Heat-bath dynamics of the Blume–Emery–Griffiths chain

Each site of an infinite chain has a spin +, 0 or −. A configuration's weight has a factor 1/4 for each bond +− or −+, 1/2 for each spin 0 and 2 for each spin +. At rate 1 each site is redrawn given all the others. Bound the generator's gap Δ in equilibrium.

All bounds are rounded outwards (lower ones down, upper ones up). The percentage width comes from the printed bounds, as does the percentage after “at least”, which is rounded down.

Minus the generator is H = Σhᵢ, with projectors hᵢ = 1 − (conditional average over site i). In each context, with a dot for that site, the odds of +:0:− are
32:8:1 in +·+
8:2:1 in +·0 0·+
2:2:1 in +·− −·+
4:1:2 in 0·0
1:1:2 in 0·− −·0
1:4:8 in −·−

Path coupling gives Δ ≥ κ if a one-site difference between two copies always heals faster, by κ, than it spreads. The difference heals at rate 1, and spreads at the total variation by which it shifts a neighbour's law. When the site beyond is +, 0, −, that is:
difference | either side | worst total
+/0 | 30/451, 15/77, 3/10 | 3/5
+/− | 78/205, 21/44, 27/65 | 21/22
0/− | 18/55, 9/28, 9/52 | 36/55
So κ = 1 − 21/22 = 1/22.

On 2 free sites (in parentheses) between fixed ones, the slowest blocks of H are
0(++,+0,+−,0+,00,0−,−+,−0,−−)0: [[168,−56,−28,−56,0,0,−28,0,0], [−224,384,−28,0,−44,0,0,−88,0], [−224,−56,511,0,0,−77,0,0,−154], [−224,0,0,384,−44,−88,−28,0,0], [0,−176,0,−176,528,−88,0,−88,0], [0,0,−77,−176,−44,451,0,0,−154], [−224,0,0,−56,0,0,511,−77,−154], [0,−176,0,0,−44,0,−77,451,−154], [0,0,−77,0,0,−77,−77,−77,308]]/308, characteristic polynomial x(x − 2)⁴(308x² − 502x + 185)(308x² − 730x + 413), eigenvalues 0, 0.563, 0.933, 1.07, 1.44, …
0(++,+0,+−,0+,00,0−,−+,−0,−−)− (and 1 more with this spectrum): eigenvalues 0, 0.585, 0.923, 1.08, 1.42, …

A short certificate, checked exactly, is M = {h₁,h₂} + ΣᵢΣ_P aᵢ(P) Pᵢ ≥ 0, where h = ΣP, with one projector P for each context:
context | a₁, a₂ | 1 − Σa
+·+, 0·0, −·− | 0.4, 0.37 | 0.23
+·0, +·− | 0.3, 0.47 | 0.23
0·+, −·+ | 0.5, 0.27 | 0.23
0·− | 0.45, 0.32 | 0.23
−·0 | 0.35, 0.42 | 0.23
The anticommutators have total weight 1 at distance 1, as in H², and farther terms commute and have products ≥ 0. So the translates of M add up to at most H² − 0.23H, and Δ ≥ 0.23.

The transfer matrix on +, 0, − is [[8,2,1], [8,2,4], [2,2,4]]/4. From 16x³ − 56x² + 30x + 9 = 0 its top eigenvalue is 2.741, with left vector (1, 0.2926, 0.3117) and right (1, 1.171, 0.6233). Unrounded, these give P(++) = 0.475, P(+0) = 0.139, P(+−) = 0.037, P(0+) = 0.139, P(00) = 0.041, P(0−) = 0.043, P(−+) = 0.037, P(−0) = 0.043, P(−−) = 0.046.

Upper bounds. A test function Σₓe^(ikx)uₓ gives Δ ≤ f/S, its Dirichlet form over its variance, per site. Below, [w] is 1 where the string w occurs and 0 elsewhere. For u = spin at k = 0, f sums probability × rate × |change|² over one direction of each move that contributes: +(0→+)+ 0.08660 × 32/41 × 1; +(0→+)0 0.02534 × 8/11 × 1; +(0→+)− 0.02699 × 2/5 × 1; +(−→+)+ 0.01083 × 32/41 × 4; +(−→+)0 0.01267 × 8/11 × 4; +(−→+)− 0.01350 × 2/5 × 4; +(−→0)+ 0.01083 × 8/41 × 1; +(−→0)0 0.01267 × 2/11 × 1; +(−→0)− 0.01350 × 2/5 × 1; 0(0→+)+ 0.02534 × 8/11 × 1; 0(0→+)0 0.007416 × 4/7 × 1; 0(0→+)− 0.007898 × 1/4 × 1; 0(−→+)+ 0.01267 × 8/11 × 4; 0(−→+)0 0.01483 × 4/7 × 4; 0(−→+)− 0.01580 × 1/4 × 4; 0(−→0)+ 0.01267 × 2/11 × 1; 0(−→0)0 0.01483 × 1/7 × 1; 0(−→0)− 0.01580 × 1/4 × 1; −(0→+)+ 0.02699 × 2/5 × 1; −(0→+)0 0.007898 × 1/4 × 1; −(0→+)− 0.008412 × 1/13 × 1; −(−→+)+ 0.01350 × 2/5 × 4; −(−→+)0 0.01580 × 1/4 × 4; −(−→+)− 0.01682 × 1/13 × 4; −(−→0)+ 0.01350 × 2/5 × 1; −(−→0)0 0.01580 × 1/4 × 1; −(−→0)− 0.01682 × 4/13 × 1. S is the Fourier sum of the covariances at all distances, and both come from unrounded values. The best few distinct bounds from each length of string, with k the best multiple of π/2 or π/3 for each u:
u | mean | covariance at distance 0, 1, … | k | S | f | Δ ≤
spin | 0.524 | 0.502, 0.172, 0.0613 | 0 | 1.036 | 0.3890 | 0.376
[+] | 0.651 | 0.227, 0.0514, 0.0204 | 0 | 0.3928 | 0.1902 | 0.485
[−] | 0.126 | 0.110, 0.0301, 0.0114 | 0 | 0.2057 | 0.08805 | 0.429
[+] − [0] | 0.428 | 0.691, 0.0545, 0.0340 | 0 | 0.902 | 0.628 | 0.697
[++] | 0.475 | 0.249, 0.121, 0.0273 | 0 | 0.5795 | 0.3918 | 0.677
[−−] | 0.0461 | 0.0440, 0.0147, 0.00401 | 0 | 0.0861 | 0.0633 | 0.736
[+++] | 0.346 | 0.226, 0.133, 0.0644 | 0 | 0.668 | 0.554 | 0.830
[−−−] | 0.0168 | 0.0165, 0.00585, 0.00196 | 0 | 0.0339 | 0.0360 | 1.07
Optimizing u on 2, 3, 4, 5 sites (6, 18, 54, 162 parameters, 0.2 s) gives Δ ≤ 0.365, 0.3598, 0.3592, 0.3590 at k = 0.

Lower bounds. Let εₘ be the least nonzero level of m consecutive terms with the worst fixed boundary. Terms more than 1 apart commute, so their products are ≥ 0, and ‖h‖ ≤ 1. Squaring the block and adding its translates, as Knabe did, then gives Δ ≥ (mεₘ − 1)/(m − 1). Gosset and Mozgunov's weights j(m + 1 − j) on the terms give (35/32)(ε₅ − 1/7) at m = 5. More flexibly, a semidefinite program makes Σᵢⱼhᵢhⱼ/(m − |i − j|) − γΣhᵢ/m + Y⊗1 − 1⊗Y ≥ 0 on the block, where Y acts on the excited states of m − 1 terms, within each class of strings that they connect. Over all translates Y cancels and only distant products are missing, so H² ≥ γH and Δ ≥ γ.
m | largest matrix | εₘ ≥ | that boundary | Knabe | Gosset–Mozgunov | unknowns in Y | γ | seconds
2 | 9 | 0.5630 | 0…0 | 0.126 | 0.126 | 27 | 0.265 | 0.05
3 | 27 | 0.4609 | 0…− | 0.191 | 0.223 | 324 | 0.333 | 0.2
4 | 81 | 0.4077 | −…− | 0.210 | 0.247 | 3159 | 0.3528 | 7
5 | 243 | 0.3835 | −…− | 0.229 | 0.263 | – | not run | 0.3

What mattered at m = 3. Each version of that inequality is limited by a worst block state (uncertified), whose products at distance 0, 1, … add up to about the best γ, in units of its energy. With Y = 0 it has 25, 50, 25% of its energy on successive terms (averaged over degenerate states), whereas Y forces equal shares.
version | % of its energy in the leading contexts | products by distance | γ
Y = 0 | 0·0: 15, 0·−: 13, −·0: 13, +·−: 12, the rest: 47 | 1.000, −0.809, 0.004 | 0.195
no products beyond distance 1 | +·−: 13, −·+: 13, 0·0: 12, 0·−: 12, the rest: 50 | 1.000, −0.713 | 0.286
full | +·−: 13, −·+: 13, 0·0: 12, +·0: 12, the rest: 50 | 1.000, −0.683, 0.016 | 0.333

So 0.3528 ≤ Δ ≤ 0.3590, a width of 1.7% of the upper bound. The level ε₅ exceeds Δ by at least 6.8%.